Weighted clusters for a compass-type model on a four-coordinated tetragonal net, K = (0.8, 1)

Spins 1/2 with Pauli matrices σ = (X, Y, Z) sit on an infinite four-coordinated tetragonal net. Its 3D cell has four sites (A1 to A4), and A2(1,0,1) is A2 shifted by (1,0,1) cells. Each cell's eight bonds form two symmetry classes:
class 1, K₁ = 0.8: x-bonds A1–A2(1,0,1), A1–A4(0,0,−1), A2–A3, A3–A4(−1,0,1) (making chains)
class 2, K₂ = 1: y-bonds A1–A2, A3–A4; z-bonds A1–A4(0,−1,0), A2–A3(0,−1,−1) (making chains)
H = Σ K σᵞᵢσᵞⱼ counts each bond once. Here γ is the bond's own axis. Bound the ground-state energy per site, e.

Bounds are rounded outwards (lower ones down, upper ones up). Gaps and percentages come from the printed numbers.

Let k₁, k₂ be the means of ⟨σᵞσᵞ⟩ over each class. Then e = 0.8 k₁ + k₂. A symmetry that permutes the bonds' axes permutes X, Y and Z with them, by a rotation that includes time reversal if the permutation is odd. A site's half of its bonds splits by axis into anticommuting sums, with norms (0.8, 0.5, 0.5) at A1. Their squares add, so e ≥ −√(0.8² + 0.5² + 0.5²) ≥ −1.0678.

Any state bounds e from above. These repeat a unit along the given cell vectors, perhaps with commuting or disjoint gates on top, so that interval arithmetic can evaluate them on the infinite lattice.
optimized unit | repeated by | e ≤
four unentangled spins | (1,0,0) (0,1,0) (0,0,1) | −0.8 + 10⁻⁶
four spins with 8 commuting gates exp(−iθSᶻSᶻ), one a bond, in local axes | (1,0,0) (0,1,0) (0,0,1) | −0.9486
one 16-site cluster | (1,1,0) (1,0,−2) (1,−1,0) | −0.9338
one 16-site cluster joined by four 4-site gates | (1,1,−2) (1,0,1) (0,1,1) | −0.9529

For Anderson's cluster bound, spread one cell's total couplings, 3.2 for k₁ and 4 for k₂, over the matching terms in a cluster, to make an operator W. Averaged over its symmetry copies, ⟨W⟩ = 4e in the ground state, so e ≥ λ/4 for its lowest eigenvalue λ. The weights can be tuned, and other terms added with weights that cancel over equivalent places, since neither changes that average. These are five of 37 clusters tried with tuned weights, each the best trade-off of bound and simplicity in its size range, except IV, picked as a weaker contrast:
I, A1 with its four neighbours: A1, A2, A4(0,−1,0), A4(0,0,−1), A2(1,0,1)
II, a class-1 bond with its six neighbours: A1, A2(1,0,1), A4(0,−1,0), A3(1,−1,0), A2, A1(1,0,1), A4(0,0,−1), A3(1,0,1)
III, a class-1 bond with its six neighbours and two further sites: A1, A2(1,0,1), A4(0,−1,0), A3(1,−1,0), A2, A1(1,0,1), A4(0,0,−1), A3(1,0,1), A3(0,0,−1), A4(1,0,1)
IV, A1 with its four neighbours and six further sites: A1, A2, A4(0,−1,0), A4(0,0,−1), A2(1,0,1), A3(0,0,−1), A3(1,−1,0), A3(0,−1,0), A3(0,−1,−1), A3, A3(1,−1,−1)
V, a class-1 bond with its six neighbours and four further sites: A1, A2(1,0,1), A4(0,−1,0), A3(1,−1,0), A2, A1(1,0,1), A4(0,0,−1), A3(1,0,1), A3(0,−1,0), A4(1,−1,0), A3(0,0,−1), A4(1,0,1)

The table has certified lower bounds on e, with the number of free weights in brackets. The gap is from a row's best bound to the best trial state's energy, relative to that energy's magnitude, 0.9529.
cluster | sites | bonds by class | equal weights | tuned weights | added pair terms | added four-site terms | gap | seconds
I | 5 | 2+2 | −1.0678 | none free | none free | none free | 12% | <0.1
II | 8 | 3+4 | −1.0272 | −1.0076 (2) | −1.0076 (14) | not run | 5.7% | 0.2
III | 10 | 3+6 | −1.0629 | −1.0003 (3) | −1.0003 (30) | not run | 5.0% | 0.7
IV | 11 | 4+6 | −1.0950 | −1.0285 (3) | −1.0285 (31) | not run | 7.9% | 2
V | 12 | 3+8 | −1.1757 | −1.0003 (4) | −1.0003 (36) | not run | 5.0% | 4
On III, tuned weights close 57% of the gap from −1.0629 and added pair terms none. The 10 sites of III beat the 11 of IV by 0.0282.

Number the sites of III from 1 to 10. Each row's terms share its weight evenly.
for | terms | equal weight | mean in a ground state of that W | tuned weight
k₁ | 1–2 | 16/15 | −0.640 | 2
k₁ | 1–7, 2–8 | 32/15 | −0.641 | 1.2
k₂ | 1–3, 2–4 | 4/3 | −0.453 | 1.9
k₂ | 1–5, 2–6 | 4/3 | −0.453 | 1.9
k₂ | 7–9, 8–10 | 4/3 | −0.745 | 0.2
Equal weights let k₂ be −0.745 on 7–9 but −0.453 on the equivalent 1–3. Tuning gives these two terms the weights 0.10 and 0.95, and both means become −0.421 in a mixture of the tuned W's lowest states. With these rounded weights, interval Cholesky factorization proves W ≥ −4.0019, so e ≥ −1.0005. The table's −1.0003 comes from a separate certificate, with the weights tuned to seven decimals.

The best lower bound is the table's entry for III with tuned weights, whose certificate isn't printed. So −1.0003 ≤ e ≤ −0.9529, which is 0.1529 to 0.2003 below the unentangled state's −0.8. Diagonalizing 16 sites with periods (1,1,0) (1,−1,0) (0,0,2) gives an uncertified −0.9585.
uncertified mean | optimum of cluster III | best trial state | difference × coefficient in e
k₁ | −0.7243 | −0.8178 | −0.0748
k₂ | −0.4208 | −0.2987 | 0.1221
The last column adds up to 0.0473, which differs from cluster III's gap of 0.0474 owing to rounding.

Retuning cluster III, without added terms, at other values of K₁ gives these bounds, beside its uncertified means:
K₁ | e ≥ | k₁ | k₂
0.2 | −0.7228 | −0.16 | −0.69
0.4 | −0.7755 | −0.37 | −0.63
0.6 | −0.8698 | −0.57 | −0.53
1 | −1.1557 | −0.82 | −0.33
1.2 | −1.3261 | −0.88 | −0.27
1.6 | −1.6907 | −0.94 | −0.19
Used as a trial state at another K₁, the original ground state has energy e + (k₁)(K₁ − 0.8), which can't be below that row's bound. Since e ≤ −0.9529, K₁ = 1.6 gives k₁ ≥ (−1.6907 + 0.9529)/0.8 ≥ −0.923 and K₁ = 0.4 gives k₁ ≤ (−0.7755 + 0.9529)/(−0.4) ≤ −0.443.